Proving the ground-state spin of a seven-site cluster with 10 bonds as a site energy varies

The seven sites have one orbital each, and the 10 bonds are 1–2–3–4, 5–6–7, 1–3, 1–4, 1–5, 1–6 and 2–4. The Hamiltonian is H = −t Σ hᵢⱼ + U Σ nᵢ↑nᵢ↓, where hᵢⱼ = Σσ (c†ᵢσ cⱼσ + h.c.) hops along a bond. Here t = −1 and U = 8, so energies are in units of |t|.

Let H(λ) be this Hamiltonian with the energy of sites 2, 3 and 4 raised by λ. E(S) is the finite model's lowest energy with seven electrons and total spin S. Which spin is lowest at each point of 2 ≤ λ ≤ 5?

Lower bounds are rounded down, intervals where the spin is proved are rounded inwards, and those that contain a crossing outwards. Percentages come from the printed intervals.

Values on a grid prove nothing in between, but each E is a minimum of functions linear in λ, and so is concave. It therefore lies above the chord through any two lower bounds, between their points, and below the straight line ⟨H(λ)⟩ of any one trial state, whose slope is that state's occupation of the shifted sites. The lower bounds below come from verified Cholesky factorizations (the numbers of multiplets are 784 for S = 1/2 and 392 for S = 3/2; 2.0 s in all), and the lines from the lowest state at each point, rounded upwards.

λ | E(1/2) ≥ | line above E(1/2) | E(3/2) ≥ | line above E(3/2) | other spins ≥
2 | 3.6115 | −2.3103 + 2.961λ | 3.7771 | −1.8978 + 2.8376λ | 4.3879
3 | 6.5531 | −2.2004 + 2.9179λ | 6.5686 | −1.6445 + 2.7378λ | 7.2427
3.2 | 7.1354 | −2.1617 + 2.9054λ | 7.1136 | −1.5637 + 2.7117λ | 7.8052
3.5 | 7.9516 | −1.3376 + 2.6541λ | 7.9208 | −1.4186 + 2.6685λ | 8.6427
4 | 9.2589 | −1.0346 + 2.5734λ | 9.2349 | −1.1099 + 2.5863λ | 10.0191
4.5 | 10.5238 | −0.6618 + 2.4857λ | 10.5056 | −0.7259 + 2.496λ | 11.3676
5 | 11.7446 | −0.2479 + 2.3986λ | 11.7309 | −0.2982 + 2.4059λ | 12.6836

The lines above E(1/2) from λ = 2 and 3 meet at λ ≈ 2.54988, at a height of 5.2399. The nearest rival chord, under E(3/2), is at 5.3121 there and clears both ends too, so S = 1/2 on that whole interval. Between λ = 3 and 3.2, the chord under E(3/2) minus the line −2.2004 + 2.9179λ above E(1/2) goes from 0.0153 to −0.02328, which gives S = 1/2 from 3 up to 3.079. Between λ = 3.2 and 3, the chord under E(1/2) minus the line −1.5637 + 2.7117λ above E(3/2) goes from 0.02166 to −0.0183, which gives S = 3/2 from 3.2 down to 3.092. The points were chosen one at a time, each near the middle of a long stretch that was still open. Using every interval's chords and the lines from its two ends, they decide this much:

point added | proved | share of the range left open
2 and 5 | S = 1/2 on (2, 2.53); S = 3/2 on (4.96, 5) | 81%
4 | S = 1/2 on (2, 2.71); S = 3/2 on (3.91, 4.23) and (4.84, 5) | 60%
3.5 | S = 1/2 on (2, 2.83); S = 3/2 on (3.37, 4.23) and (4.84, 5) | 38%
4.5 | S = 1/2 on (2, 2.83); S = 3/2 on (3.37, 5) | 18%
3 | S = 1/2 on (2, 3.07); S = 3/2 on (3.27, 5) | 6.7%
3.2 | S = 1/2 on (2, 3.079); S = 3/2 on (3.091, 5) | 0.40%

The doublet and the quartet cross somewhere in 3.079 ≤ λ ≤ 3.091. At λ = 3 their lines' slopes are 2.9179 and 2.7378, so raising λ favours the quartet.